Ising model on the fcc lattice, with J₁, J₂, J₃, J₄ and J₆

The infinite fcc lattice consists of the integer points (x, y, z) with x + y + z even, with metric R² = x² + y² + z². Each site has a spin σ = ±1, and H = Σ J σᵢσⱼ, counting each pair once, with couplings labelled by symmetry class.

class | R² | example | pairs per site
1 | 2 | (0,0,0) to (1,1,0) | 6
2 | 4 | (0,0,0) to (2,0,0) | 3
3 | 6 | (0,0,0) to (2,1,1) | 12
4 | 8 | (0,0,0) to (2,2,0) | 6
6 | 12 | (0,0,0) to (2,2,2) | 4

Bound the ground-state energy per site, E₀, for (J₁, J₂, J₃, J₄, J₆) = (−3, 1, 1, 1, 1), (3, −1, 1, 1, −1), (8, −1, −5, 2, −3) and (−12, 6, 4, 2, −1).

With spatial averages C = ⟨σᵢσⱼ⟩, the energy per site is E = 6J₁C₁ + 3J₂C₂ + 12J₃C₃ + 6J₄C₄ + 4J₆C₆. An inequality that holds in every state of a small cluster can be averaged over all the cluster's symmetry images. That makes it a linear constraint on these moments in any configuration, periodic or not. Below, a, b, c, … are the values on a cluster's sites, in order, and brackets give the classes of their pairs. Each step adds a constraint that the last optimum violates, and minimizes E again. The steps were picked from a wider search, with the final certificate known.

For (−3, 1, 1, 1, 1), E = −18C₁ + 3C₂ + 12C₃ + 6C₄ + 4C₆. Term by term, E ≥ −43 at the moments (C₁, C₂, C₃, C₄, C₆) = (1, −1, −1, −1, −1).
On the triangle a (0,0,0), b (1,1,0), c (−1,0,1) [ab, ac in class 1; bc in 3], ⟨(b+c−a)²⟩ = 3 − 4C₁ + 2C₃ ≥ 1, as the sum is odd, so L₁ = 1 − 2C₁ + C₃ ≥ 0. It was −2 at the last optimum; now linear programming gives E ≥ −25 at (0, −1, −1, −1, −1).
On the right triangle a (0,0,0), b (2,2,0), c (0,0,2) [ac in 2; ab in 4; bc in 6], (a+b+c)² ≥ 1 gives L₂ = 1 + C₂ + C₄ + C₆ ≥ 0. It was −2; now E ≥ −19 at (0, 1, −1, −1, −1).
On (1,2,−1), (0,0,0), (2,1,1) [all pairs in class 3], (a+b+c)² ≥ 1 gives L₃ = 1 + 3C₃ ≥ 0. It was −2; now E ≥ −17 at (1/3, 1, −1/3, −1, −1).
On (0,0,0), (1,1,0), (2,2,0) [ab, bc in 1; ac in 4], (a−b+c)² ≥ 1 gives L₄ = 1 − 2C₁ + C₄ ≥ 0. It was −2/3; now E ≥ −15 at (1/3, 1/3, −1/3, −1/3, −1).
The certificate is E + 15 = 6L₁ + 3L₂ + 2L₃ + 3L₄ + (1 + C₆), in which no term is negative. From above, a search of periodic cells suggests σ = −1 only where z ≡ 0, 1 mod 4 (4-site cell). Per cell 8 of 24, 4 of 12, 32 of 48, 16 of 24 and 16 of 16 pairs are antiparallel, which matches the optimum, so E₀ = −15.
Relative to the ordering energy (a uniformly random configuration’s energy minus this one’s), 15, the gap went 187%, 67%, 27%, 13%, 0, and dropping one constraint reopens it to 53% (L₁), 27% (L₂), 27% (L₃) or 13% (L₄). For general couplings the multipliers are 3J₂ − 3J₁ − 6J₄ on L₁, 3J₂ on L₂, J₁ − J₂ + 4J₃ + 2J₄ on L₃, 6J₄ − 3J₂ on L₄ and 4J₆ − 3J₂ on (1 + C₆). Varying J₃ alone, the proof holds for J₃ ≥ 1/2.

For (3, −1, 1, 1, −1), E = 18C₁ − 3C₂ + 12C₃ + 6C₄ − 4C₆. With L₁ to L₄, E ≥ −35 at (−1, 1, −1/3, −1, 1).
On (0,0,0), (1,1,0), (1,0,1) [all pairs in class 1], (a+b+c)² ≥ 1 gives L₅ = 1 + 3C₁ ≥ 0. It was −2; now E ≥ −23 at (−1/3, 1, −1/3, −1, 1).
On the sites of L₂, (a+b−c)² ≥ 1 gives L₆ = 1 − C₂ + C₄ − C₆ ≥ 0. It was −2; now E ≥ −17 at (−1/3, −1, −1/3, −1, 1).
On (2,0,0), (0,2,0), (0,0,2) [all pairs in class 4], (a+b+c)² ≥ 1 gives L₇ = 1 + 3C₄ ≥ 0. It was −2; now E ≥ −15 at (−1/3, −1/3, −1/3, −1/3, 1).
On a (0,0,0), b (2,2,0), c (1,0,1), d (0,1,1), e (1,1,2) [ac, ad, cd, ce, de in 1; ae, bc, bd, be in 3; ab in 4], ⟨(a+b+c+d+e)²⟩ = 5 + 10C₁ + 8C₃ + 2C₄ ≥ 1, so L₈ = 2 + 5C₁ + 4C₃ + C₄ ≥ 0. It was −4/3; now E ≥ −11 at (−1/3, 1, −1/3, 1, 1).
The certificate is E + 11 = L₅ + 3L₆ + 3L₈ + (1 − C₆). Take σ = −1 only where y ≡ 0 mod 2 (2-site cell, L1₀ order). Per cell 8 of 12, 0 of 6, 16 of 24, 0 of 12 and 0 of 8 pairs are antiparallel, which matches the optimum, so E₀ = −11.
Relative to the ordering energy, 11, the gap went 218%, 109%, 55%, 36%, 0, and dropping one constraint reopens it to 18% (L₅), 36% (L₆) or 36% (L₈). For general couplings the multipliers are 2J₁ − 5J₃ on L₅, 6J₄ − 3J₃ on L₆, 3J₃ on L₈, 3J₃ − 3J₂ − 6J₄ on (1 − C₂) and 3J₃ − 6J₄ − 4J₆ on (1 − C₆). Varying J₆ alone, the proof holds for J₆ ≤ −3/4.

For (8, −1, −5, 2, −3), E = 48C₁ − 3C₂ − 60C₃ + 12C₄ − 12C₆. With L₁ to L₈, E ≥ −91 at (−1/3, −1/3, 1, −1/3, 1).
On a (0,0,0), b (1,1,0), c (1,0,1), d (0,1,1), e (2,2,2) [ab, ac, ad, bc, bd, cd in 1; be, ce, de in 3; ae in 6], ⟨(a+b+c+d−e)²⟩ = 5 + 12C₁ − 6C₃ − 2C₆ ≥ 1, so L₉ = 2 + 6C₁ − 3C₃ − C₆ ≥ 0. It was −4; now E ≥ −59 at (1/3, −1/3, 1, −1/3, 1).
On a (0,0,0), b (1,1,0), c (2,2,0), d (0,0,2), e (1,1,2), f (2,2,2) [ab, bc, de, ef in 1; ad, be, cf in 2; ae, bd, bf, ce in 3; ac, df in 4; af, cd in 6], ⟨(d+2e+f−a−b−c)²⟩ = 9 + 12C₁ − 8C₂ − 12C₃ + 4C₄ − 4C₆ ≥ 1, so L₁₀ = 2 + 3C₁ − 2C₂ − 3C₃ + C₄ − C₆ ≥ 0. It was −2/3; now E ≥ −58 at (1/3, −2/3, 1, −1/3, 1).
On a (0,0,0), b (2,0,0), c (0,2,0), d (2,1,1), e (1,2,1), f (0,0,2), g (1,1,2) [bd, ce, de, dg, eg, fg in 1; ab, ac, af in 2; ad, ae, ag, be, bg, cd, cg, df, ef in 3; bc, bf, cf in 4], ⟨(a+b+c−d−e+f−g)²⟩ = 7 + 6C₂ − 18C₃ + 6C₄ ≥ 1, so L₁₁ = 1 + C₂ − 3C₃ + C₄ ≥ 0. It was −3; now E ≥ −35 at (1/5, 1/5, 11/15, 1, 1).
On a (0,−1,−1), b (1,−1,0), c (0,0,0), d (2,0,0), e (1,1,0), f (1,0,1), g (2,1,1) [ab, ac, bc, bd, bf, ce, cf, de, df, dg, ef, eg, fg in 1; be, cd in 2; ad, ae, af, bg, cg in 3; ag in 6], ⟨(d+e+f+2g−2a−b−c)²⟩ = 13 + 20C₁ − 4C₂ − 20C₃ − 8C₆ ≥ 1, so L₁₂ = 3 + 5C₁ − C₂ − 5C₃ − 2C₆ ≥ 0. It was −28/15; now E ≥ −97/3 at (−1/9, 5/9, 7/9, 7/9, −1).
On a (0,−1,−1), b (1,0,−1), c (1,−1,0), d (0,0,0), e (2,0,0), f (1,1,0), g (1,0,1), k (2,1,1) [ab, ac, ad, bc, bd, be, bf, cd, ce, cg, df, dg, ef, eg, ek, fg, fk, gk in 1; bg, cf, de in 2; ae, af, ag, bk, ck, dk in 3; ak in 6], ⟨(2a+b+c+d−e−f−g−k)²⟩ = 11 + 18C₁ − 6C₂ − 18C₃ − 4C₆ ≥ 1, so L₁₃ = 5 + 9C₁ − 3C₂ − 9C₃ − 2C₆ ≥ 0. It was −8/3; now E ≥ −31 at (−1/9, 1/9, 1/3, −1/9, 1/3).
The certificate is E + 31 = 4L₉ + 4L₁₀ + 8L₁₁ + (3/2)L₁₂ + (1/2)L₁₃. Take σ = −1 only where x − z ≡ 0 mod 3 (3-site cell). Per cell 10 of 18, 4 of 9, 12 of 36, 10 of 18 and 4 of 12 pairs are antiparallel, which matches the optimum, so E₀ = −31.
Relative to the ordering energy, 31, the gap went 194%, 90%, 87%, 13%, 4.3%, 0, and dropping one constraint reopens it to 10% (L₉), 4.0% (L₁₀), 59% (L₁₁), 3.2% (L₁₂) or 4.3% (L₁₃). As C₄ = −1/9 + (5/18)L₉ + (13/18)L₁₀ + (5/18)L₁₁ − (1/6)L₁₂ − (1/3)L₁₃, any configuration within ε of E₀ has −1/9 − (2/3)ε ≤ C₄ ≤ −1/9 + (13/72)ε.

For (−12, 6, 4, 2, −1), E = −72C₁ + 18C₂ + 48C₃ + 12C₄ − 4C₆. With L₁ to L₁₃, E ≥ −66 at (1/3, −1, −1/3, −1/3, 1).
On a (2,1,−1), b (0,0,0), c (1,1,0), d (0,2,0), e (2,1,1) [ac, bc, cd, ce in 1; ae, bd in 2; ab, ad, be, de in 3], ⟨(a+b−c+d+e)²⟩ = 5 − 8C₁ + 4C₂ + 8C₃ ≥ 1, so L₁₄ = 1 − 2C₁ + C₂ + 2C₃ ≥ 0. It was −4/3; now E ≥ −40 at (1/2, 0, 0, 0, 1).
On a (1,1,0), b (2,2,0), c (1,0,1), d (0,1,1), e (0,0,2) [ab, ac, ad, cd, ce, de in 1; ae, bc, bd in 3; be in 6], ⟨(b+c+d−a−e)²⟩ = 5 − 8C₁ + 6C₃ − 2C₆ ≥ 1, so L₁₅ = 2 − 4C₁ + 3C₃ − C₆ ≥ 0. It was −1; now E ≥ −110/3 at (1/3, −7/15, 1/15, −1/3, 13/15).
On the centred square a (0,0,0), b (2,0,0), c (1,1,0), d (0,2,0), e (2,2,0) [ac, bc, cd, ce in 1; ab, ad, be, de in 2; ae, bd in 4], ⟨(a+b−c+d+e)²⟩ = 5 − 8C₁ + 8C₂ + 4C₄ ≥ 1, so L₁₆ = 1 − 2C₁ + 2C₂ + C₄ ≥ 0. It was −14/15, but (1/3, 0, −1/6, −1/3, 1/6) still reaches −110/3.
On a (0,0,0), b (2,0,0), c (1,1,0), d (0,2,0), e (2,2,0), f (1,0,1), g (0,1,1), k (2,1,1), l (1,2,1), m (0,0,2), o (2,0,2), p (1,1,2), r (0,2,2), add these lines, whose means follow the arrows:
  −(bc + bf + bk + cd + ck + cl + dg + dl + fk + fm + fp + gl + gm + gp + mp) − 2(ac + af + ag + cf + cg + fg + kl + kp + lp) − 3(ce + ek + el + fo + gr + ko + lr + op + pr) → −60C₁
  2(co + cr + ef + eg + ep + fr + go + kr + lo) + ak + al + ap + bg + bl + bp + cm + df + dk + dp + km + lm → 30C₃
  3(ae + ao + ar + eo + er + or) → 18C₄
  −2(br + do + em) → −6C₆
Over 2¹³ states the least sum is −30, so L₁₇ = 5 − 10C₁ + 5C₃ + 3C₄ − C₆ ≥ 0. It was −1/3; now E ≥ −36 at (1/2, 0, 0, 0, 0).
The certificate is E + 36 = 5L₄ + 16L₁₄ + 2L₁₅ + L₁₆ + 2L₁₇. Take σ = −1 only where x + y − z ≡ 0, 2 mod 8 (4-site cell). Per cell 6 of 24, 6 of 12, 24 of 48, 12 of 24 and 8 of 16 pairs are antiparallel, which matches the optimum, so E₀ = −36.
Relative to the ordering energy, 36, the gap went 83%, 11%, 1.9%, 1.9%, 0, and dropping one constraint reopens it to 17% (L₁₄), 1.9% (L₁₅), 1.9% (L₁₆) or 1.9% (L₁₇). Dropping just L₄ costs nothing. The simpler choice of σ = −1 only where x + y − z ≡ 0 mod 4 (2-site cell, L1₁ order) has moments (0, −1, 0, 1, −1), so the certificate's nonzero terms are L₄ = 2, L₁₅ = 3 and L₁₇ = 9, and it lies 5·2 + 2·3 + 2·9 = 34 above the lower bound.

The searches whose results were kept took 0.2 s, with candidate clusters and inequalities already listed.